Four particles on a line with contact forces, of masses 5, 1, 1 and 5

In the 1D continuum (ħ = 1), four particles with masses 5, 1, 1 and 5 have
H = p₁²/10 + p₂²/2 + p₃²/2 + p₄²/10 − δ(x₁₂) − 3δ(x₁₃) − 2δ(x₂₃) + δ(x₂₄) − 2δ(x₃₄).
E is the bottom of the spectrum at zero total momentum, with no exchange symmetry imposed. Here xᵢⱼ = xᵢ − xⱼ.

Final and intermediate bounds are rounded outwards (lower ones down, upper ones up). Percentage gaps come from the printed bounds.

1. Pairs. If the momentum k is conjugate to a separation x, the lowest level of ak² − gδ(x) is −g²/(4a). A sum of such terms is at least the sum of their minima, and repulsions can be dropped. If each particle splits its kinetic energy equally among its attractive pairs, they get a = 0.3, 13/60, 5/12, 4/15, and E ≥ −(1/0.3 + 9/(13/60) + 4/(5/12) + 4/(4/15))/4 = −13547/780 ≥ −17.368.

2. Local energy. The kinks of ψ = exp(−(1/6)(5|x₁₂| + 15|x₁₃| + 6|x₂₃| − 5|x₂₄| + 10|x₃₄|)) cancel every δ. With the particles in a given order, ψ decays along each gap at a rate that sums the coefficients across it. Let Q = Σ (change of rate at a particle)²/(its mass). With rates in units of 1/6, Hψ/ψ = −(1/72)Q. Up to symmetry the orders are
1234: rates 20, 16, 5; Q = 20²/5 + 4² + 11² + 5²/5 = 222
1243: rates 20, 16, 31; Q = 20²/5 + 4² + 15²/5 + 31² = 1102
1324: rates 20, 21, 5; Q = 20²/5 + 1² + 16² + 5²/5 = 342
1342: rates 20, 21, 6; Q = 20²/5 + 1² + 15²/5 + 6² = 162
1423: rates 20, 25, 31; Q = 20²/5 + 5²/5 + 6² + 31² = 1082
1432: rates 20, 25, 6; Q = 20²/5 + 5²/5 + 19² + 6² = 482
2134: rates 6, 16, 5; Q = 6² + 10²/5 + 11² + 5²/5 = 182
2143: rates 6, 16, 31; Q = 6² + 10²/5 + 15²/5 + 31² = 1062
2314: rates 6, 25, 5; Q = 6² + 19² + 20²/5 + 5²/5 = 482
2413: rates 6, 21, 31; Q = 6² + 15²/5 + 10²/5 + 31² = 1062
3124: rates 31, 21, 5; Q = 31² + 10²/5 + 16² + 5²/5 = 1242
3214: rates 31, 25, 5; Q = 31² + 6² + 20²/5 + 5²/5 = 1082
By Barta's inequality the worst order, 3124, gives E ≥ −(1/72)·1242 = −17.25.

3. The same ψ as a trial state. An order's weight is its relative multiplicity (1 unless marked) over the product of its rates:
Σ weights = 1/1600 + 1/9920 + 1/2100 + 1/2520 + 1/15500 + 1/3000 + 1/480 + 1/2976 + 1/750 + 1/3906 + 1/3255 + 1/3875 ≤ 0.0065707,
Σ weights·Q = 222/1600 + 1102/9920 + 342/2100 + 162/2520 + 1082/15500 + 482/3000 + 182/480 + 1062/2976 + 482/750 + 1062/3906 + 1242/3255 + 1082/3875 ≥ 3.0188,
so E ≤ −(1/72)·3.0188/0.0065707 ≤ −6.381.

Result: −17.25 ≤ E ≤ −6.381. Relative to the trial state's total binding, 6.381, the gaps are 172% (equal shares) and 170% (local energy). Orders equivalent to 3124 hold 4.7% of ψ², and those equivalent to 2134, with the largest weight, hold 31.7%.

The same argument bounds each pair of fragments. Their largest Q (0 for one without attraction) add up to one of these values, each shown for one split:
234 and 1: 16² + 11² + 5²/5 = 382
134 and 2: 15²/5 + 10²/5 + 25² = 690
124 and 3: 5²/5 + 10² + 5²/5 = 110
123 and 4: 11² + 10²/5 + 21² = 582
34 and 12: 10² + 10²/5 + 5²/5 + 5² = 150
24 and 13: 15²/5 + 15² = 270
23 and 14: 6² + 6² = 72
So the break-up threshold is at least −(1/72)·690 ≥ −9.584, which is too low for −6.381 to prove binding.

Second case. Four particles with masses 1, 5, 1 and 5 have
H = p₁²/2 + p₂²/10 + p₃²/2 + p₄²/10 − 2δ(x₁₂) − δ(x₂₃) − 6δ(x₂₄) − δ(x₃₄).

1. Pairs. If each particle splits its kinetic energy equally among its attractive pairs, they get a = 8/15, 17/60, 1/12, 0.3, and E ≥ −(4/(8/15) + 1/(17/60) + 36/(1/12) + 1/0.3)/4 = −45529/408 ≥ −111.60.

2. Local energy. The kinks of ψ = exp(−(5/6)(2|x₁₂| + |x₂₃| + 18|x₂₄| + |x₃₄|)) cancel every δ. With rates in units of 5/6, Hψ/ψ = −(25/72)Q. Up to symmetry the orders are
1234: rates 2, 19, 19; Q = 2² + 17²/5 + 19²/5 = 134
1243: rates 2, 19, 2; Q = 2² + 17²/5 + 17²/5 + 2² = 123.6
1324: rates 2, 4, 19; Q = 2² + 2² + 15²/5 + 19²/5 = 125.2
1342: rates 2, 4, 21; Q = 2² + 2² + 17²/5 + 21²/5 = 154
1423: rates 2, 21, 2; Q = 2² + 19²/5 + 19²/5 + 2² = 152.4
1432: rates 2, 21, 21; Q = 2² + 19²/5 + 21²/5 = 164.4
2134: rates 21, 19, 19; Q = 21²/5 + 2² + 19²/5 = 164.4
2143: rates 21, 19, 2; Q = 21²/5 + 2² + 17²/5 + 2² = 154
2314: rates 21, 21, 19; Q = 21²/5 + 2² + 19²/5 = 164.4
2413: rates 21, 4, 2; Q = 21²/5 + 17²/5 + 2² + 2² = 154
3124: rates 2, 4, 19; Q = 2² + 2² + 15²/5 + 19²/5 = 125.2
3214: rates 2, 21, 19; Q = 2² + 19²/5 + 2² + 19²/5 = 152.4
By Barta's inequality a worst order, 1432, gives E ≥ −(25/72)·164.4 = −685/12 ≥ −57.09.

3. The same ψ as a trial state.
Σ weights = 1/722 + 1/76 + 1/152 + 1/168 + 1/84 + 1/882 + 1/7581 + 1/798 + 1/8379 + 1/168 + 1/152 + 1/798 = 20/361 ≤ 0.055402,
Σ weights·Q = 134/722 + 123.6/76 + 125.2/152 + 154/168 + 152.4/84 + 164.4/882 + 164.4/7581 + 154/798 + 164.4/8379 + 154/168 + 125.2/152 + 152.4/798 ≥ 7.7185,
so E ≤ −(25/72)·7.7185/0.055402 ≤ −48.37.

Result: −57.09 ≤ E ≤ −48.37. Relative to the trial state's total binding, 48.37, the gaps are 131% (equal shares) and 18.0% (local energy). Orders equivalent to 1432 hold 2.0% of ψ², and those equivalent to 1243, with the largest weight, hold 23.75%.

The same argument bounds each pair of fragments. Their largest Q add up to one of these values, each shown for one split:
234 and 1: 19²/5 + 19²/5 = 144.4
134 and 2: 1² + 1²/5 = 1.2
124 and 3: 2² + 18²/5 + 20²/5 = 148.8
123 and 4: 2² + 1² + 3²/5 = 6.8
34 and 12: 1² + 1²/5 + 2² + 2²/5 = 6
24 and 13: 18²/5 + 18²/5 = 129.6
So the break-up threshold is at least −(25/72)·148.8 ≥ −51.67, which is too low for −48.37 to prove binding.

Third case. Four particles with masses 1, 1, 5 and 5 have
H = p₁²/2 + p₂²/2 + p₃²/10 + p₄²/10 − 6δ(x₁₂) + δ(x₁₃) − 2δ(x₁₄) − 3δ(x₂₃) − 2δ(x₂₄) − δ(x₃₄).

1. Pairs. If each particle splits its kinetic energy equally among its attractive pairs, they get a = 5/12, 17/60, 13/60, 0.2, 1/12, and E ≥ −(36/(5/12) + 4/(17/60) + 9/(13/60) + 4/0.2 + 1/(1/12))/4 ≥ −43.52.

2. Local energy. The kinks of ψ = exp(−(1/6)(18|x₁₂| − 5|x₁₃| + 10|x₁₄| + 15|x₂₃| + 10|x₂₄| + 15|x₃₄|)) cancel every δ. With rates in units of 1/6, Hψ/ψ = −(1/72)Q. Up to symmetry the orders are
1234: rates 23, 30, 35; Q = 23² + 7² + 5²/5 + 35²/5 = 828
1243: rates 23, 30, 25; Q = 23² + 7² + 5²/5 + 25²/5 = 708
1324: rates 23, 58, 35; Q = 23² + 35²/5 + 23² + 35²/5 = 1548
1342: rates 23, 58, 43; Q = 23² + 35²/5 + 15²/5 + 43² = 2668
1423: rates 23, 38, 25; Q = 23² + 15²/5 + 13² + 25²/5 = 868
1432: rates 23, 38, 43; Q = 23² + 15²/5 + 5²/5 + 43² = 2428
2134: rates 43, 30, 35; Q = 43² + 13² + 5²/5 + 35²/5 = 2268
2143: rates 43, 30, 25; Q = 43² + 13² + 5²/5 + 25²/5 = 2148
2314: rates 43, 38, 35; Q = 43² + 5²/5 + 3² + 35²/5 = 2108
2413: rates 43, 58, 25; Q = 43² + 15²/5 + 33² + 25²/5 = 3108
3124: rates 25, 58, 35; Q = 25²/5 + 33² + 23² + 35²/5 = 1988
3214: rates 25, 38, 35; Q = 25²/5 + 13² + 3² + 35²/5 = 548
By Barta's inequality the worst order, 2413, gives E ≥ −(1/72)·3108 = −259/6 ≥ −43.17.

3. The same ψ as a trial state.
Σ weights = 1/24150 + 1/17250 + 1/46690 + 1/57362 + 1/21850 + 1/37582 + 1/45150 + 1/32250 + 1/57190 + 1/62350 + 1/50750 + 1/33250 ≤ 0.00034707,
Σ weights·Q = 828/24150 + 708/17250 + 1548/46690 + 2668/57362 + 868/21850 + 2428/37582 + 2268/45150 + 2148/32250 + 2108/57190 + 3108/62350 + 1988/50750 + 548/33250 ≥ 0.51852,
so E ≤ −(1/72)·0.51852/0.00034707 ≤ −20.74.

Result: −43.17 ≤ E ≤ −20.74. Relative to the trial state's total binding, 20.74, the gaps are 110% (equal shares) and 108% (local energy). Orders equivalent to 2413 hold 4.6% of ψ², and those equivalent to 1243, with the largest weight, hold 16.7%.

The same argument bounds each pair of fragments. Their largest Q (0 for one without attraction) add up to one of these values, each shown for one split:
234 and 1: 25² + 5²/5 + 30²/5 = 810
134 and 2: 10²/5 + 15² + 25²/5 = 370
124 and 3: 28² + 28² = 1568
123 and 4: 33² + 23² + 10²/5 = 1638
34 and 12: 15²/5 + 15²/5 + 18² + 18² = 738
24 and 13: 10² + 10²/5 = 120
23 and 14: 15² + 15²/5 + 10² + 10²/5 = 390
So the break-up threshold is at least −(1/72)·1638 = −22.75, which is too low for −20.74 to prove binding.